Three spin-½ fermions in a quartic double well, in one dimension

Three spin-½ fermions (ħ = m = 1) move in the continuum on the whole line, in the potential v(x) = 0.25x⁴ − x². They have the Gaussian repulsion w(r) = exp(−4r²). E is the lowest doublet, and E′ the lowest quartet.

Bounds, including those on orbital energies and Onsager's cost, are rounded outwards (lower ones down, upper ones up). Gaps come from the printed numbers.

Cutting the line at ±4 with Neumann conditions can only lower E, and v ≥ 48.000 outside. With one, two or three particles out there, their repulsion dropped and the rest bounded as below, the energy is at least −0.441 + 48.000 = 47.559, −0.300 + 2 × 48.000 = 95.700 or 3 × 48.000 = 144.000. So a lower bound for |x| < 4 holds on the whole line, up to 47.559.

Inside the cuts, orbitals 1 to 5 have energies of at least −0.300, 0.046, 1.227, 2.459, 3.938. Dropping w gives E ≥ −2 × 0.300 + 0.046 = −0.554.

Onsager: w is positive definite, so the three particles with countercharges 0.7, 0.5 and 0.7 at −1.25, 0 and 1.25 have energy ≥ 0, self-terms included. In place of their repulsion, v gains 0.7w(|x + 1.25|) + 0.5w(|x|) + 0.7w(|x − 1.25|), at a cost of ½(3 + 0.7² + 0.5² + 0.7²)w(0) + 0.7w(1.25) + 0.49w(2.5) ≤ 2.117. The new levels inside the cuts give E ≥ 2 × 0.127 + 0.482 − 2.117 = −1.381, worse than dropping w.

A preliminary trial state gives E ≤ −0.15. Bazley's inequality w ≥ P[P(w + c)⁻¹P]⁻¹P − c holds for any projection P and shift c > 0. If P keeps the orbital products with energy under the cutoff −0.15 + 3c, all others stay at or above −0.15, and a finite matrix gives the bound. Projected singly, the pairs in the orbitals (1,1,2), even or odd under exchange, would trade means for harmonic means:
pair | number | ⟨w⟩ | 1/⟨1/(w + 0.2)⟩ − 0.2
(1,1) even | 1 | 0.216 | 0.075
(1,2) odd | 1.5 | 0.197 − 0.187 ≈ 0.010 | 0.005
(1,2) even | 0.5 | 0.197 + 0.187 ≈ 0.384 | 0.176
First order is about −0.554 + 0.216 + 1.5 × 0.010 + 0.5 × 0.384 ≈ −0.131. The cutoff 0.45 keeps two doublets and gives −0.355. The best trial state's main configurations in the first eight orbitals have these uncertified weights.
orbitals | energy | in that matrix's lowest state | in the best trial state
(1,1,2) | −2 × 0.300 + 0.046 = −0.554 | 1.0000 | 0.9904
(1,2,3) | −0.300 + 0.046 + 1.227 = 0.973 | left out | 0.0038
(2,3,3) | 0.046 + 2 × 1.227 = 2.500 | left out | 0.0022
(1,2,5) | −0.300 + 0.046 + 3.938 = 3.684 | left out | 0.0009
(1,3,4) | −0.300 + 1.227 + 2.459 = 3.386 | left out | 0.0007
(1,1,4) | −2 × 0.300 + 2.459 = 1.859 | left out | 0.0007
(2,4,4) | 0.046 + 2 × 2.459 = 4.964 | left out | 0.0004
all others | – | under 0.0005 | 0.0009

Rayleigh–Ritz with walls at ±4 gives upper bounds, and gaps are relative to w's effect, 0.394.
c | cutoff | Neumann states | lower | upper | gap | time
0.2 | 0.45 | 2 | −0.36 | −0.13 | 58% | 40 ms
0.7 | 1.95 | 7 | −0.25 | −0.13 | 30% | 40 ms
1.5 | 4.35 | 20 | −0.190 | −0.152 | 9.6% | 50 ms
3 | 8.85 | 59 | −0.1677 | −0.1577 | 2.5% | 60 ms
7 | 20.85 | 277 | −0.16067 | −0.15996 | 0.18% | 0.11 s
15 | 44.85 | 1209 | −0.160158 | −0.160140 | 0.0046% | 1.5 s
So −0.160158 ≤ E ≤ −0.160140. The trial state has ⟨Σw⟩ ≈ 0.363 and largest natural occupations 1.988, 0.999, 0.010, 0.002.

The same method encloses the other state.
state | bound without w (inside the cuts) | main orbitals and weight | lower | upper | minus E
lowest quartet | 0.973 | (1,2,3), over 99% | 1.0649021 | 1.0649086 | [1.2250421, 1.2250666]

Other repulsions give:
w | E | E′ − E
0.1 exp(−4r²) | [−0.51074, −0.51073] | [1.49486, 1.49488]
0.25 exp(−4r²) | [−0.44897, −0.44895] | [1.44692, 1.44696]
0.5 exp(−4r²) | [−0.34902, −0.34896] | [1.36966, 1.36974]
1.5 exp(−4r²) | [0.01391, 0.01418] | [1.09329, 1.09361]